Boundary terms in a cluster bound for the periodic Anderson model on the square bilayer at n = 4/3

Spin-½ electrons move on an infinite two-dimensional lattice with sites A and B in each cell. Each site i also has a second orbital, labelled i′. Each cell's bonds, with the far end's cell offset in brackets, are of two types:
  α: A–A(1,0), B–B(1,0), A–A(0,1), B–B(0,1), with t = 1
  β (between the layers): A–B, with t = 1.5
Each site has five bonds.

  H = −Σ_bonds t T_ij + Σ_sites [U₂ d_i′ + ε′ n_i′ − v T_ii′],

with T_ij = Σ_σ (c†_iσ c_jσ + h.c.), n_i = n_i↑ + n_i↓ and d_i = n_i↑ n_i↓. Here U₂ = 6, ε′ = −3 and v = 2. There are n = 4/3 electrons per site, or 8/3 per cell, and e is the ground-state energy per site.

Take the cluster A00 B00 A01, with sites numbered 1 to 3 in that order. Sites are named by position, so B10 is site B of cell (1,0). Which equalities between the means of equivalent operators raise its lower bound on e most, once the weights of H's own terms are optimized?

Bounds are rounded outwards (lower ones down, upper ones up). Gaps and percentages come from the printed numbers.

Averaging a ground state over the lattice's symmetries keeps its energy and gives equivalent terms equal means. All sites are equivalent. So if a cluster operator h has the same total coefficient, for each type of term, as one cell of H − μ Σ (n_i + n_i′), then 2e − (8/3)μ = ⟨h⟩, which is at least the lowest level λ of h over all sectors of particle number and Sᶻ. Each bound has its own best μ, and a cluster's means refer to a mixture of the lowest states of h with the right density. The cluster has the bonds α 13, β 12. Equal weights give
  h = −(4/3)(T_11′ + T_22′ + T_33′) − 4 T_13 − 1.5 T_12 + 4(d_1′ + d_2′ + d_3′) − 2(n_1′ + n_2′ + n_3′) − μ[(2/3)(n_1 + n_1′ + n_2 + n_2′ + n_3 + n_3′)],
and e ≥ −7.2593 at μ ≈ −2.36. The largest sector has 400 states. Some of the means that should agree are (uncertified)
  n_1′ 0.461, n_2′ 0.800, n_3′ 0.687;
  T_11′ 0.855, T_22′ 0.846, T_33′ 0.876;
  n_1 0.901, n_2 0.316, n_3 0.835.
The optimized weights, at μ = −2.92, round to
  h = −2.35 T_11′ − 0.08 T_22′ − 1.57 T_33′ − 4 T_13 − 1.5 T_12 + 8.63 d_1′ − 0.03 d_2′ + 3.4 d_3′ − 0.63 n_1′ + 0.06 n_2′ + 0.41 n_3′ + 3.37 n_1 + 0.05 n_2 + 2.42 n_3.
With 0, 1, 2, … electrons the lowest levels are about 0.00, −3.03, −5.78, −5.983, −5.979, −5.978, −5.85, −5.67, −4.15, −0.23, 5.41, 13.81, 23.36. The proved minimum gives e ≥ [−5.9831 − 2.92 × 8/3]/2 ≥ −6.8849. A separate certificate, not shown, has less rounded coefficients, and its own minimum over all particle numbers gives −6.8826.

Upper bounds come from trial states. Uncorrelated sites, filled at random so as to minimize just the on-site terms, have energy about −4.5907. A Hartree–Fock state (local spins up to 0.34 per orbital, a net spin of 0.33 per site) gives e ≤ −5.4104. Separate strips holding 3/5 of the bonds, in matrix-product states of bond dimension 50, give e ≤ −5.2972. A gap is the distance from a lower bound to −5.4104, relative to the energy −4.5907 + 5.4104 = 0.8197 gained over the uncorrelated sites.

If operators F and G are equivalent in the lattice, a multiple of F − G may be added to h, and the best one forces ⟨F⟩ = ⟨G⟩. We write S_i for the spin at i, X_ij = Σ_σ (c†_iσ c_jσ + h.c.) n_i,−σ, Y_ij = Σ_σ (c†_iσ c_jσ + h.c.)(n_i,−σ − n_j,−σ)², S_ij = ½ c†_i σ c_j + h.c. (σ being the Pauli matrices) and R_kij = c†_k↑ c†_k↓ (c_i↓ c_j↑ + c_j↓ c_i↑) + h.c. For the five types of operator whose means disagree most, among simple ones on up to three orbitals, imposing just the most violated relation gives
  T_1′2 − T_12′, with mean 0.521: e ≥ −6.8478;
  n_2′ T_1′2 − n_1′ T_12′, with mean 0.425: e ≥ −6.8538;
  n_1 T_1′2 − n_2 T_12′, with mean 0.375: e ≥ −6.8543;
  R_21′2′ − R_11′2′, with mean 0.236: e ≥ −6.8667;
  Y_1′2 − Y_12′, with mean 0.219: e ≥ −6.8670.
Each step below makes such trials and keeps the best, reoptimizing all coefficients. An arrow is a translation, and ~ another symmetry.
step | F | G | their sites | ⟨F⟩, ⟨G⟩ before | both after | lower bound | its rise as a share of the starting gap
1 | T_1′2 | T_12′ | A00 B00 ~ A00 B00 | 0.526, 0.005 | 0.187 | −6.8478 | 2.4%
2 | T_1′3 | T_13′ | A00 A01 ~ A00 A01 | 0.636, 0.445 | 0.526 | −6.8109 | 2.5%
3 | S_2′·S_23′ | S_3′·S_2′3 | B00 A01 ~ A01 B00 | 0.220, 0.089 | 0.072 | −6.8094 | 0.1%
4 | X_32′ | X_23′ | A01 B00 ~ B00 A01 | 0.017, −0.106 | −0.0004 | −6.8082 | 0.1%
5 | S_1′·S_22′ | S_2′·S_11′ | A00 B00 ~ B00 A00 | 0.100, 0.031 | −0.002 | −6.8065 | 0.1%
6 | S_3′·S_22′ | S_2′·S_33′ | A01 B00 ~ B00 A01 | 0.035, −0.042 | 0.001 | −6.8051 | 0.1%
7 | n_2′ T_33′ | n_3′ T_22′ | B00 A01 ~ A01 B00 | 0.570, 0.522 | 0.558 | −6.8035 | 0.1%
8 | n_2′ T_11′ | n_1′ T_22′ | B00 A00 ~ A00 B00 | 0.578, 0.522 | 0.572 | −6.8025 | 0.1%
9 | X_2′1′ | X_1′2′ | B00 A00 ~ A00 B00 | 0.051, 0.012 | 0.012 | −6.8019 | 0.04%
10 | S_1·S_3′ | S_1′·S_3 | A00 A01 ~ A00 A01 | −0.037, −0.061 | −0.045 | −6.7971 | 0.3%
11 | S_2′·S_12 | S_1′·S_12 | B00 A00 ~ A00 B00 | −0.039, −0.067 | −0.060 | −6.7952 | 0.1%
12 | X_1′2 | X_2′1 | A00 B00 ~ B00 A00 | 0.069, 0.041 | 0.063 | −6.7937 | 0.1%

At step 2 the largest mismatch, 0.237 between R_32′3′ and R_22′3′, would have gained 0.0016, against 0.0369 for the one kept.

Optimizing the weights of H's terms imposes 8 relations and gives −6.8826. Whole families (on any orbitals, primed or not), with P_ij = c†_i↑ c†_i↓ c_j↓ c_j↑ + h.c., add to that:
family | more relations | lower bound | share of that gap closed
+ T_ij | 3 | −6.8102 | 4.9%
+ S_k·S_ij | 18 | −6.8119 | 4.8%
+ n_k T_ij | 18 | −6.8133 | 4.7%
+ R_kij | 18 | −6.8311 | 3.5%
+ n_k S_i·S_j | 18 | −6.8347 | 3.3%
+ X_ij | 16 | −6.8364 | 3.1%
+ Y_ij | 5 | −6.8484 | 2.3%
+ d_k T_ij | 18 | −6.8546 | 1.9%
+ S_i·S_j | 5 | −6.8559 | 1.8%
+ n_i n_j | 5 | −6.8680 | 1.0%
+ n_k n_i n_j | 6 | −6.8684 | 1.0%
+ d_k S_i·S_j | 18 | −6.8730 | 0.7%
+ n_i d_j | 16 | −6.8730 | 0.7%
+ P_ij | 5 | −6.8785 | 0.3%
+ d_i d_j | 5 | −6.8804 | 0.1%
+ the families on up to two orbitals together | 62 | −6.7911 | 6.2%
The first eight families' largest mismatches at the optimized weights are T_1′2 0.526 against T_12′ 0.005; S_2′·S_12 −0.011 against S_1′·S_12 −0.158; n_2′ T_1′2 0.491 against n_1′ T_12′ 0.066; R_21′2′ 0.221 against R_11′2′ −0.015; n_1′ S_1·S_2′ 0.0004 against n_2′ S_1′·S_2 −0.057; X_21′ 0.193 against X_12′ 0.005; Y_1′2 0.229 against Y_12′ 0.010; d_1 T_1′2 −0.004 against d_2 T_12′ −0.050.
The family d_i, with two relations, gains next to nothing alone and has no row. The last row took 6 s from a warm start, and the twelve chosen relations reach 97% of its gain over their starting point.

The gap 1.3807 of the best bound splits among the terms of H by the difference of their uncertified means:
term | coefficient per site | mean in the bound | in the best trial state | part of the gap
d_i′ | 6 | 0.014 | 0.037 | 0.138
n_i′ | −3 | 0.620 | 0.773 | −0.459
T_ii′ | −2 | 0.923 | 1.032 | −0.218
T_ij on α bonds | −2 | 1.298 | 0.396 | 1.804
T_ij on β bonds | −0.75 | 0.763 | 0.609 | 0.116

Result: −6.7911 ≤ e ≤ −5.4104, a gap of 168%. The lower bound comes from adding the families on up to two orbitals together, by a separate certificate that is not shown.